Carrying a lower bound's operators from one geometry to the next: 4 electrons in 5 orbitals of [CH₂=CHCH₂···H···CH₂CH=CH₂]⁺ with H1 1.10 Å from C2 and 2.38 Å from C10

The reacting complex [CH₂=CHCH₂···H···CH₂CH=CH₂]⁺, with H1 1.10 Å from C2 and 2.38 Å from C10, in a straight line. Bond lengths in Å: C2–H6 1.09; C10–C11 1.49. We keep 4 electrons in 5 localized RHF/6-31G* orbitals, and freeze the other 42. Filled in the mean field: 1 = σ(H1–C2), 2 = σ(C2–H6). Empty: 3 = π*(C10–C11), 4 = σ*(H1–C2), 5 = σ*(C2–H6).

Let a_p and b_p remove an up and a down electron from orbital p, and E_pq = a_p†a_q + b_p†b_q. Then H = Σ h_pq E_pq + ½ Σ (pq|rs) (E_pq E_rs − δ_qr E_ps) is defined by these rounded integrals, with h_pq = h_qp and (pq|rs) = (qp|rs) = (rs|pq). Any others are set to zero. That can drop small repulsion integrals. With that and the rounding, this H is only a model of the active space. Energies are in millihartree.
h11 = −2234, h22 = −2250, h33 = −844, h44 = −1419, h55 = −1371, h12 = −139, h13 = −112, h14 = 158, h15 = −56, h23 = 18, h24 = 60, h25 = −161, h34 = 72, h35 = −5, h45 = 38
(11|11) = 665, (11|22) = 395, (11|33) = 219, (11|44) = 623, (11|55) = 401, (22|22) = 693, (22|33) = 148, (22|44) = 428, (22|55) = 637, (33|33) = 543, (33|44) = 214, (33|55) = 147, (44|44) = 635, (44|55) = 435, (55|55) = 638
(12|12) = 16, (13|13) = 11, (14|14) = 154, (15|15) = 18, (24|24) = 22, (25|25) = 156, (34|34) = 4, (45|45) = 23
(11|12) = 19, (11|13) = 56, (11|14) = 15, (11|15) = 9, (11|24) = −30, (11|25) = 89, (11|34) = 11, (11|45) = −9, (22|12) = 20, (22|13) = 29, (22|14) = −94, (22|15) = 27, (22|23) = −12, (22|24) = −9, (22|25) = −3, (22|34) = −8, (22|45) = −8, (33|13) = −33, (33|14) = 37, (33|23) = 9, (33|24) = −7, (33|25) = 11, (33|34) = 17, (33|45) = −3, (44|12) = 13, (44|13) = 50, (44|15) = 6, (44|23) = −4, (44|24) = −21, (44|25) = 104, (44|34) = 8, (55|12) = 14, (55|13) = 29, (55|14) = −99, (55|15) = 20, (55|23) = −11, (55|24) = −4, (55|25) = −13, (55|34) = −8
(12|14) = −8, (12|15) = 15, (12|24) = −16, (12|25) = 8, (12|45) = −14, (13|25) = 9, (14|15) = −5, (14|23) = 3, (14|24) = −4, (14|25) = −40, (14|34) = 17, (14|45) = −4, (15|24) = −14, (15|25) = −3, (15|45) = −17, (24|25) = −5, (24|45) = 19, (25|34) = −3, (25|35) = −4, (25|45) = 5

E₀ is the lowest energy of this finite-basis H for 4 electrons with total spin 0. ⟨H⟩ is linear in the moments γ_pq = ⟨E_pq⟩ and Γ(pq|rs) = ⟨E_pq E_rs⟩ − δ_qr γ_ps, the spin-free one- and two-electron reduced density matrices (RDMs). As H is real, we can take the state to be real, with γ_pq = γ_qp and Γ(pq|rs) = Γ(rs|pq) = Γ(qp|sr). Minimizing ⟨H⟩ over all values of the moments that meet a chosen set of necessary conditions is a semidefinite program, and gives a lower bound (the variational 2-RDM method, or bootstrap).

Our operators are the excitations E_pq, the triplet excitations M_pq = √6 b_p†a_q, the singlet pairs S_pq = b_q a_p + b_p a_q, the triplet pairs T_pq = √6 a_q a_p, the hole pairs S† and T†, and c_p = √2 a_p and c†. The square roots only clear fractions. Averaging a state over all directions of its spin leaves γ and Γ unchanged, so we always do so, for trial states too. Then γ and Γ determine the averages of our operators' products. Normal ordering gives
⟨S_pq†S_rs⟩ = Γ(pr|qs) + Γ(ps|qr)
For holes, add 2δ_pq w_rs + 2δ_rs w_pq − δ_ps w_rq − δ_rq w_ps to each Γ(pq|rs), where w = δ − γ.

The N-representability conditions that we impose are:
- Sum rules, two for the number of electrons and one for the total spin: Σ γ_pp = 4, Σ_r Γ(pq|rr) = 3γ_pq and Σ_r Γ(pr|rq) = 0.
- Box bounds: 0 ≤ γ_pp ≤ 2, 0 ≤ Γ(pp|qq) ≤ 4, and any other γ is within ±1 and Γ within ±2.
- ⟨A†A⟩ ≥ 0 for each single operator A above.
- The square O†O has ⟨O†O⟩ ≥ 0 for every real combination O of the operators in a chosen basis, so that their moment matrix ⟨A†B⟩ is positive semidefinite. It has a block for each type of operator, and the constant 1 counts as type E. Complete blocks give the P (S, T), Q (S†, T†) and G (E, M) conditions.

This H is small enough to diagonalize, so we do that first. To make a trial state, we take the main kets of the exact lowest state, and optimize and round their amplitudes. This trial state, which we don't normalize, gives an upper bound. In its kets, pq creates the singlet pair a_p†b_q† + a_q†b_p†, and pp creates a_p†b_p†.
ψ = 500|11 22⟩ − 45|11 55⟩ − 44|22 44⟩ + 10|14 25⟩ − 6|11 23⟩ + 6|15 24⟩ − 5|11 44⟩ + 4|44 55⟩ − 3|12 44⟩ − 3|12 55⟩ − 3|13 25⟩ − 3|22 33⟩ − 3|22 55⟩ + 2|22 34⟩
Its energy is U ≈ −6092.718, and its correlation energy, counted from its first ket, is 31. The orbitals hold 1.98, 1.98, 0.00, 0.02 and 0.02 electrons. By the gap we mean U minus the lower bound, and by a gain or loss a rise or fall of the lower bound. We also solve with complete blocks beforehand, and use that bound and E₀ to judge our progress and decide when to stop.

We start from the 78 operators that come nearest to annihilating ψ, and add 3 by a quick search that, after each solve, takes the candidate with the highest estimated gain per operator. That gives this basis:
Block E: all but the constant, E11, E22, E31, E32, E41 and E51
Block M: all but M31, M32, M41, M42, M51 and M52
Block S: all but S12 and S22
Block S†: all but S33†, S34†, S35†, S44†, S45† and S55†
Block T: all but T12
Block T†: all but T34†, T35† and T45†
Block c: c3, c4, c5
Block c†: c1†, c2†
The bound is then −6136.7.

At each step we look for single operators or small groups that would rule out the current minimizer, and shortlist them, mainly by cheap estimates that use ψ. We try each candidate by solving again, and keep the one that raises the bound most per operator. Those that we show or work through are picked afterwards: the winner, and a sample that favours large gains and violations. Choices are made before rounding, and ties or very near ties are broken arbitrarily. Gains, losses and computed bounds follow from the rounded gaps, so a very small gain or loss shows as zero. Moments, matrix entries, weights and other diagnostics are each rounded from unrounded values, so they can disagree in the last digits, or show as zero when small. Numbers are computed in floating point unless they are called proved. Proved bounds are rounded outwards, and the windows between them come from the printed numbers, as do percentages. By the minimizer we mean the optimal moments, taken near their analytic centre if they aren't unique.

In tables, O combines the new operators, and perhaps some already in the basis, so that its square has a negative average at the minimizer.

Steps 1 to 8, showing only what we keep:
step | gap | add | O | ⟨O†O⟩ | in ψ | gain
1 | 44.0 | E41 | E23 + 0.6 E41 | −1.7 | 0.71 | 22.4
2 | 21.56 | S22 | S55 + 0.2 S22 | −0.11 | 0.048 | 10.96
3 | 10.60 | S44† | S11† + 0.1 S44† | −0.041 | 0.0010 | 2.87
4 | 7.73 | S12 | S45 − 0.1 S12 | −0.019 | 0.0091 | 1.91
5 | 5.82 | S55† | S22† − 0.6 S25† + 0.1 S55† | −0.025 | 0.0017 | 1.56
6 | 4.26 | M41, M52 | M14 − M25 − 0.1 M41 + 0.1 M52 | −0.10 | 0.001 | 1.72
7 | 2.542 | E31 | E25 + 0.1 E52 + 0.04 E31 − 0.03 E41 | −0.0025 | 0.0019 | 0.526
8 | 2.016 | E11, E22, E32 | E23 − 0.7 E24 + 0.03 E22 + 0.02 E41 − 0.01 E11 − 0.005 E32 | −0.0018 | 0.0010 | 0.835

With 11 operators added, the gap is 1.181. We stop here, and accept this gap against the 1.063 that complete blocks would leave. We try removing each operator in turn, and drop 33 that add little. We keep these, with a gap of 1.270:
Block E: all but the constant and E51
Block M: all but M12, M31, M32, M33, M35, M42, M45, M51, M53 and M54
Block S: all but S15, S24, S34 and S35
Block S†: S11†, S22†, S25†, S44†, S55†
Block T: T13, T14, T15, T25

The dual solution is a certificate: it writes ⟨H⟩ as the bound plus nonnegative terms, such as weighted squares. A term's slack is its value in ψ, so the slacks add up to the gap and show where the bound, or ψ, falls short. In a tight certificate, an operator's square can therefore have a large weight only if the operator nearly annihilates ψ. A certificate's split into squares isn't unique, so squares that we quote in different places can come from different splits.

The sum-of-squares certificate for the conditions that we chose, rounded to rational numbers and verified in exact arithmetic, proves E₀ ≥ −6093.988. These are some of its main squares:
weight | operator | slack
435 | E25 − 0.14 E14 − 0.11 E33 + 0.1 E52 + … | 0.08
389 | E14 − 0.17 E55 + 0.16 E11 − 0.15 E22 + … | 0.10
88 | M25 − 0.28 M14 + 0.24 M55 − 0.24 M44 + … | 0.11
76 | E11 − E22 + 0.97 E44 − 0.96 E55 + … | 0.49
To see why E25 and E52 go together, note that E25|11 55⟩ = E52|11 22⟩. These kets have amplitudes −45 and 500 in ψ, so they cancel in E25 + 0.09 E52. Its square averages to 0.0019 in ψ, against 0.018 for E25 alone.
The sum E22 + E55 counts the electrons in σ(C2–H6) and σ*(C2–H6) together, and that number fluctuates much less than its parts: its variance is 0.0010 in ψ, against 0.034 for E55 alone.
Since M25 takes an electron from the nearly empty σ*(C2–H6), it nearly annihilates ψ, and its square averages to only 0.049 there.

With the trial state, we have proved −6093.988 ≤ E₀ ≤ −6092.718, a window of 1.270, or 4.1% of ψ's correlation energy. Our earlier diagonalization gave E₀ ≈ −6092.849, so the lower bound is off by 1.139 and the upper by 0.131.

The next geometry: two C–H σ bonds and one empty orbital of [CH₂=CHCH₂···H···CH₂CH=CH₂]⁺ with H1 1.13 Å from C2 and 1.79 Å from C10. The orbitals are now 1 = σ(H1–C2), 2 = σ(C2–H6), 3 = p(C10), 4 = σ*(H1–C2), 5 = σ*(C2–H6). We number each geometry's orbitals to match the last as well as we can, by their names, integrals and mean-field density, and carry each operator over by those numbers. H now has these integrals:
h11 = −2205, h22 = −2265, h33 = −1008, h44 = −1440, h55 = −1373, h12 = −137, h13 = −191, h14 = 129, h15 = −50, h23 = 24, h24 = 62, h25 = −151, h34 = 148, h35 = −10, h45 = 39
(11|11) = 628, (11|22) = 379, (11|33) = 315, (11|44) = 604, (11|55) = 379, (22|22) = 696, (22|33) = 186, (22|44) = 439, (22|55) = 638, (33|33) = 551, (33|44) = 285, (33|55) = 183, (44|44) = 640, (44|55) = 440, (55|55) = 638
(12|12) = 14, (13|13) = 46, (14|14) = 147, (15|15) = 15, (24|24) = 24, (25|25) = 156, (34|34) = 14, (45|45) = 23
(11|12) = 20, (11|13) = 89, (11|14) = 35, (11|15) = 6, (11|24) = −31, (11|25) = 82, (11|34) = 27, (11|45) = −10, (22|12) = 21, (22|13) = 52, (22|14) = −90, (22|15) = 27, (22|23) = −22, (22|24) = −9, (22|34) = −17, (22|45) = −9, (33|13) = −62, (33|14) = 52, (33|23) = 17, (33|24) = −10, (33|25) = 19, (33|34) = 32, (33|45) = −5, (44|12) = 17, (44|13) = 89, (44|14) = −5, (44|15) = 5, (44|23) = −4, (44|24) = −22, (44|25) = 107, (44|34) = 16, (44|35) = −4, (55|12) = 14, (55|13) = 53, (55|14) = −93, (55|15) = 20, (55|23) = −20, (55|24) = −4, (55|25) = −16, (55|34) = −17
(12|13) = 6, (12|14) = −9, (12|15) = 13, (12|24) = −16, (12|25) = 9, (12|45) = −14, (13|23) = −4, (13|24) = −5, (13|25) = 17, (14|15) = −5, (14|23) = 6, (14|25) = −38, (14|34) = 37, (14|45) = −5, (15|24) = −13, (15|45) = −16, (23|24) = −4, (24|25) = −6, (24|45) = 20, (25|34) = −6, (25|35) = −8, (25|45) = 5, (35|45) = −4

As before, we first diagonalize H, solve with complete blocks, and make a trial state:
ψ = 500|11 22⟩ − 44|11 55⟩ − 42|22 44⟩ − 16|22 33⟩ + 9|14 25⟩ + 6|22 34⟩ + 5|11 23⟩ − 5|11 44⟩ − 5|13 22⟩ − 5|13 25⟩ + 5|15 24⟩ + 4|44 55⟩ − 3|12 33⟩ − 3|14 23⟩ − 3|22 55⟩ + 2|11 34⟩ − 2|12 44⟩ − 2|12 55⟩
Its energy is U ≈ −6159.140, and its correlation energy, counted from its first ket, is 31. The orbitals hold 1.98, 1.98, 0.00, 0.02 and 0.02 electrons.

With the same 59 operators, the bound is −6161.595 and the gap is 2.455. This is what removing some of them would lose, for the last H and for this one:
operator | loss before | loss now
E12 | 1.90 | 1.87
E52 | 10.23 | 10.48
M14 | 1.585 | 1.82
M43 | 0.032 | 0.345
M44 | 0.072 | 0.304
T15 | 0.011 | 0.018

If a square averages to −v at the minimizer, forcing it up to zero should raise the bound by about kv²/2, where k is its stiffness. A new operator often gains more than that, since it allows other squares too. One extra solve gives the stiffness of every square: 1/k = gᵀ(∇²Φ)⁻¹g, where g is the gradient of that average with respect to the independent moments, and Φ = −μ Σ log det is the interior-point solver's barrier, summed over the blocks and scalar inequalities, at the central path's point with μ = gap/200.

Step 1. The gap is 2.455. We try 33 candidates, and show 10.
Terms with most slack, taking at most one from each block: the square of E22 − E11 + 0.94 E55 − 0.89 E44 + … with weight 52 has 0.8.
add | lowest eigenvector of the enlarged matrix | eigenvalue −v | eigenvector's square in ψ | k | kv²/2 | gain
E51 | 0.5 E13 − 0.3 E15 + 0.3 E14 − 0.03 E51 + … | −0.0018 | 0.0026 | 47000 | 0.076 | 0.217
M35 | 0.6 M25 + 0.4 M55 + 0.4 M23 + 0.09 M35 + … | −0.00038 | 0.0018 | 41000 | 0.003 | 0.012
M51 | 0.6 M55 + 0.5 M13 + 0.4 M14 + 0.03 M51 + … | −0.0041 | 0.0074 | 4300 | 0.036 | 0.090
S34 | 0.7 S34 − 0.7 S55 − 0.08 S22 + 0.08 S25 + … | −0.015 | 0.0018 | 1700 | 0.19 | 0.199
S35 | 0.7 S35 − 0.5 S44 − 0.2 S13 − 0.2 S55 + … | −0.0087 | 0.0013 | 800 | 0.030 | 0.077
S33† | S11† + 0.3 S25† + 0.08 S44† + 0.04 S33† + … | −0.0058 | 0.0018 | 12000 | 0.20 | 0.193
S34† | 0.9 S22† + 0.4 S11† + 0.09 S55† − 0.06 S34† + … | −0.0071 | 0.0048 | 4800 | 0.12 | 0.202
T12 | 0.9 T25 + 0.4 T13 − 0.06 T14 − 0.025 T12 + … | −0.0034 | 0.0031 | 17000 | 0.10 | 0.171
T23 | 0.6 T25 + 0.5 T13 − 0.5 T23 + 0.4 T14 + … | −0.0025 | 0.0017 | 13000 | 0.041 | 0.080
T35 | 0.7 T25 + 0.5 T35 + 0.5 T13 − 0.09 T14 + … | −0.0011 | 0.00031 | 12000 | 0.007 | 0.023
We keep E51, which moves an electron from σ(H1–C2) to σ*(C2–H6).

With 1 operator added, the gap is 2.238. We stop here, and accept this gap against the 1.397 that complete blocks would leave. We try removing each operator in turn, and drop E35, M21, M24 and T15, which add little. The gap is then 2.333.

The sum-of-squares certificate for the conditions that we chose, rounded to rational numbers and verified in exact arithmetic, proves E₀ ≥ −6161.473. These are some of its main squares:
weight | operator | slack
441 | E25 − 0.13 E14 + 0.1 E52 + 0.08 E44 + … | 0.19
367 | E14 − 0.17 E55 + 0.17 E33 + 0.16 E11 + … | 0.12
92 | M25 − 0.24 M14 − 0.18 M44 + 0.16 M55 + … | 0.06
86 | M14 + 0.3 M13 − 0.19 M44 − 0.17 M43 + … | 0.03
Note that E25|11 55⟩ = E52|11 22⟩. These kets have amplitudes −44 and 500 in ψ, so they cancel in E25 + 0.088 E52. Its square averages to 0.0022 in ψ, against 0.017 for E25 alone.

With the trial state, we have proved −6161.473 ≤ E₀ ≤ −6159.139, a window of 2.334, or 7.5% of ψ's correlation energy. Our earlier diagonalization gave E₀ ≈ −6159.381, so the lower bound is off by 2.092 and the upper by 0.242.

The next geometry: 4 electrons in 5 orbitals of [CH₂=CHCH₂···H···CH₂CH=CH₂]⁺ with H1 1.21 Å from C2 and 1.49 Å from C10. The orbitals are now 1 = σ(C2–H1–C10), 2 = σ(C2–H6), 3 = σ*(H1–C10), 4 = σ*(H1–C2), 5 = σ*(C2–H6). H now has these integrals:
h11 = −2135, h22 = −2265, h33 = −1100, h44 = −1485, h55 = −1353, h12 = −118, h13 = −205, h14 = 103, h15 = −41, h23 = 18, h24 = 61, h25 = −136, h34 = 193, h35 = −15, h45 = 46
(11|11) = 591, (11|22) = 353, (11|33) = 407, (11|44) = 559, (11|55) = 348, (22|22) = 702, (22|33) = 211, (22|44) = 452, (22|55) = 641, (33|33) = 565, (33|44) = 331, (33|55) = 207, (44|44) = 626, (44|55) = 447, (55|55) = 640
(12|12) = 12, (13|13) = 84, (14|14) = 134, (15|15) = 12, (24|24) = 27, (25|25) = 156, (34|34) = 24, (45|45) = 25
(11|12) = 19, (11|13) = 87, (11|14) = 57, (11|23) = 8, (11|24) = −30, (11|25) = 71, (11|34) = 50, (11|45) = −14, (22|12) = 15, (22|13) = 60, (22|14) = −88, (22|15) = 25, (22|23) = −25, (22|24) = −8, (22|34) = −16, (22|45) = −7, (33|13) = −69, (33|14) = 71, (33|23) = 19, (33|24) = −14, (33|25) = 25, (33|34) = 40, (33|45) = −8, (44|12) = 19, (44|13) = 105, (44|14) = −21, (44|24) = −21, (44|25) = 111, (44|34) = 26, (44|35) = −6, (55|12) = 9, (55|13) = 60, (55|14) = −89, (55|15) = 20, (55|23) = −22, (55|25) = −18, (55|34) = −15
(12|13) = 9, (12|14) = −7, (12|15) = 9, (12|24) = −16, (12|25) = 11, (12|45) = −13, (13|23) = −5, (13|24) = −6, (13|25) = 19, (13|34) = 13, (14|15) = −6, (14|23) = 7, (14|25) = −36, (14|34) = 47, (14|45) = −6, (15|24) = −12, (15|25) = −5, (15|45) = −14, (23|24) = −5, (24|25) = −8, (24|45) = 22, (25|34) = −6, (25|35) = −9

As before, we first diagonalize H, solve with complete blocks, and make a trial state:
ψ = 500|11 22⟩ − 44|11 55⟩ − 41|22 44⟩ − 31|22 33⟩ + 10|22 34⟩ + 9|14 25⟩ − 7|11 44⟩ − 6|13 22⟩ − 6|13 25⟩ + 5|15 24⟩ − 4|12 33⟩ − 4|14 23⟩ + 4|44 55⟩ + 3|11 34⟩ − 3|12 55⟩ − 3|14 22⟩ + 3|33 55⟩ + 2|11 45⟩ − 2|12 44⟩ + 2|22 45⟩ − 2|25 33⟩ + 2|25 44⟩
Its energy is U ≈ −6152.707, and its correlation energy, counted from its first ket, is 34. The orbitals hold 1.98, 1.98, 0.01, 0.02 and 0.02 electrons, each rounded separately.

With the same 56 operators, the bound is −6156.21 and the gap is 3.50. This is what removing some of them would lose, for the last H and for this one:
operator | loss before | loss now
E15 | 1.33 | 1.41
M13 | 0.306 | 0.42
M52 | 1.62 | 1.36
M55 | 0.148 | 0.53
S11 | 4.35 | 9.12
S33 | 4.65 | 8.86
S45 | 0.201 | 0.20
S22† | 0.75 | 0.64
S25† | 0.061 | 0.01

Step 1. The gap is 3.50. We try 36 candidates, and show 6.
Terms with most slack: the square of E11 − 0.99 E22 − 0.94 E55 − 0.73 E54 + … with weight 54 has 1.0.
The off-diagonal moments that lower the minimizer's energy most, relative to ψ, are Γ(13|13) = −0.144 (−0.122 in ψ; coefficient 84 in ⟨H⟩, counting every term with this moment), γ34 = −0.010 (−0.006 in ψ; coefficient 386 in ⟨H⟩), γ15 = 0.017 (0.000 in ψ; coefficient −82 in ⟨H⟩) and Γ(14|22) = −0.016 (−0.022 in ψ; coefficient −176 in ⟨H⟩).
add | eigenvector | −v | in ψ | k | kv²/2 | gain
M21 | 0.5 M25 − 0.4 M21 + 0.4 M22 − 0.3 M23 + … | −0.0067 | 0.010 | 3000 | 0.07 | 0.14
M31 | 0.8 M13 − 0.4 M14 − 0.3 M15 − 0.07 M31 + … | −0.013 | 0.0028 | 1200 | 0.10 | 0.30
M35 | 0.6 M35 − 0.6 M13 − 0.4 M14 − 0.07 M44 + … | −0.083 | 0.026 | 5.1 | 0.02 | 0.08
M45 | 0.7 M45 − 0.6 M13 − 0.4 M23 − 0.1 M43 + … | −0.090 | 0.028 | 9.4 | 0.04 | 0.07
S14† | 0.9 S22† − 0.4 S14† + 0.2 S11† + 0.2 S25† + … | −0.0027 | 0.0037 | 4400 | 0.02 | 0.04
S34† | 0.9 S22† + 0.4 S11† − 0.09 S34† + 0.08 S55† + … | −0.017 | 0.013 | 1700 | 0.25 | 0.42
We keep S34†, which puts a singlet pair into σ*(H1–C10) and σ*(H1–C2).

Step 2. The gap is 3.08. We try 34 candidates, and show 9.
(a) The minimizer has Γ(22|22) = 1.971 (1.980 in ψ) and Γ(12|42) = 0.004 (0.000 in ψ; coefficient −32 in ⟨H⟩). For A = S22†, B = S14†, C = S11† and D = S55†,
⟨A†A⟩ = 4 − 4γ22 + 2Γ(22|22) = 0.0369
⟨A†B⟩ = 2Γ(12|42) = 0.0073, ⟨B†B⟩ = 2 − γ11 − γ44 + Γ(11|44) + Γ(14|41) = 0.0142
⟨A†C⟩ = 2Γ(12|12) = 0.0124, ⟨B†C⟩ = −2γ14 + 2Γ(11|14) = −0.0020, ⟨C†C⟩ = 4 − 4γ11 + 2Γ(11|11) = 0.037
⟨A†D⟩ = 2Γ(25|25) = −0.3555, ⟨B†D⟩ = 2Γ(15|45) = 0.000, ⟨C†D⟩ = 2Γ(15|15) = −0.010, ⟨D†D⟩ = 4 − 4γ55 + 2Γ(55|55) = 3.96
So O = A − 0.5B − 0.3C + 0.1D has ⟨O†O⟩ = −0.0025, against 0.0051 in ψ.
Adding S14† would give the enlarged matrix the lowest eigenvalue −0.0028, whose eigenvector's square has stiffness 3400, which suggests a gain of 0.01. It gains 0.03.
(b) The minimizer has Γ(11|11) = 1.963 (1.973 in ψ). For A = S11†, B = S44† and C = S33†,
⟨A†A⟩ = 4 − 4γ11 + 2Γ(11|11) = 0.037
⟨A†B⟩ = 2Γ(14|14) = −0.336, ⟨B†B⟩ = 4 − 4γ44 + 2Γ(44|44) = 3.96
⟨A†C⟩ = 2Γ(13|13) = −0.29, ⟨B†C⟩ = 2Γ(34|34) = 0.02, ⟨C†C⟩ = 4 − 4γ33 + 2Γ(33|33) = 3.96
So O = A + 0.1B + 0.07C has ⟨O†O⟩ = −0.012, against 0.0057 in ψ.
Adding S33† would give eigenvalue −0.017 and stiffness 4500, so we expect 0.65. It gains 0.47.
Gains from other candidates: M31 → 0.37; M35 → 0.08; M45 → 0.06; M51 → 0.08; S35 → 0.15; T23 → 0.21; T45 → 0.04.
We keep S33†, which puts a singlet pair into σ*(H1–C10). The new certificate has S33† in the square of S11† + 0.18 S22† + 0.09 S44† + 0.07 S33† + …, with weight 55, and its cross terms with S33† supply 15 of the coefficient 84 of Γ(13|13) in ⟨H⟩.

Step 3. The gap is 2.606. We try 34 candidates, and show 10.
Terms with most slack: the square of E55 − 0.96 E11 + 0.96 E22 − 0.88 E21 + … with weight 39 has 0.7; the square of T13 + 0.93 T14 + 0.4 T25 with weight 78 has 0.15.
Off the diagonal, the energy is lowered most by γ15 = 0.016 (0.000 in ψ; coefficient −82 in ⟨H⟩), Γ(13|13) = −0.136 (−0.122 in ψ; coefficient 84 in ⟨H⟩) and Γ(13|22) = −0.052 (−0.044 in ψ; coefficient 120 in ⟨H⟩).
add | eigenvector | −v | in ψ | k | kv²/2 | gain
M21 | 0.6 M22 − 0.5 M44 + 0.3 M34 − 0.3 M21 + … | −0.0030 | 0.0066 | 4400 | 0.020 | 0.051
M31 | 0.7 M13 − 0.4 M15 + 0.3 M25 − 0.06 M31 + … | −0.012 | 0.0033 | 820 | 0.059 | 0.165
M35 | 0.7 M13 − 0.6 M35 + 0.4 M14 − 0.06 M15 + … | −0.077 | 0.028 | 4.9 | 0.015 | 0.061
M53 | 0.7 M55 − 0.5 M53 + 0.3 M22 − 0.3 M13 + … | −0.0094 | 0.0085 | 860 | 0.038 | 0.093
S15 | 0.7 S33 + 0.7 S15 − 0.07 S23 + 0.05 S13 + … | −0.061 | 0.0071 | 10 | 0.019 | 0.037
S34 | 0.7 S34 + 0.5 S25 + 0.4 S55 + 0.3 S33 + … | −0.0088 | 0.0014 | 77 | 0.003 | 0.230
S35 | 0.7 S35 − 0.7 S33 + 0.2 S55 − 0.1 S13 + … | −0.021 | 0.0008 | 540 | 0.12 | 0.113
S45† | 0.9 S11† + 0.5 S22† + 0.08 S44† − 0.03 S45† + … | −0.0018 | 0.0017 | 34000 | 0.055 | 0.081
T23 | 0.6 T13 + 0.6 T25 + 0.3 T14 − 0.3 T23 | −0.0030 | 0.0019 | 12000 | 0.054 | 0.158
T45 | 0.7 T25 − 0.5 T14 + 0.4 T45 − 0.4 T13 | −0.0017 | 0.00061 | 9400 | 0.014 | 0.038
We keep S34, which takes a singlet pair from σ*(H1–C10) and σ*(H1–C2). Since S34 takes an electron from the nearly empty σ*(H1–C10), it nearly annihilates ψ, and its square averages to only 0.0018 there. The new certificate has S34 in the square of S33 + 0.96 S34 + 0.64 S44 + 0.46 S13 + …, with weight 60, and its cross terms with S34 supply 53 of the coefficient 142 of Γ(14|33) in ⟨H⟩.

With 3 operators added, the gap is 2.376. We stop here, and accept this gap against the 1.544 that complete blocks would leave. We try removing each operator in turn, and drop M11, M34, M43 and S25†, which add little. The gap is then 2.520.

The sum-of-squares certificate for the conditions that we chose, rounded to rational numbers and verified in exact arithmetic, proves E₀ ≥ −6155.228. These are some of its main squares:
weight | operator | slack
451 | E25 − 0.13 E14 + 0.1 E52 − 0.1 E33 + … | 0.18
334 | E14 + 0.17 E11 − 0.16 E22 + 0.16 E13 + … | 0.17
83 | M25 + 0.32 M55 + 0.31 M22 − 0.29 M14 + … | 0.10
73 | S11† + 0.2 S22† + 0.09 S44† + 0.07 S33† + … | 0.08
Note that E25|11 55⟩ = E52|11 22⟩. These kets have amplitudes −44 and 500 in ψ, so they cancel in E25 + 0.088 E52. Its square averages to 0.0027 in ψ, against 0.018 for E25 alone.

With the trial state, we have proved −6155.228 ≤ E₀ ≤ −6152.707, a window of 2.521, or 7.4% of ψ's correlation energy. Our earlier diagonalization gave E₀ ≈ −6152.905, so the lower bound is off by 2.323 and the upper by 0.198.

Here is a summary, with the gap that each H has if we give it the final basis, or complete blocks:
H1–C2 minus H1–C10 in Å | gap at first | added | dropped | kept | gap then | with the final basis | with complete blocks
−1.28 | 44.0 | 11 | 33 | 59 | 1.270 | 1.322 | 1.063
−0.66 | 2.455 | 1 | 4 | 56 | 2.333 | 1.969 | 1.397
−0.28 | 3.50 | 3 | 4 | 55 | 2.520 | 2.520 | 1.544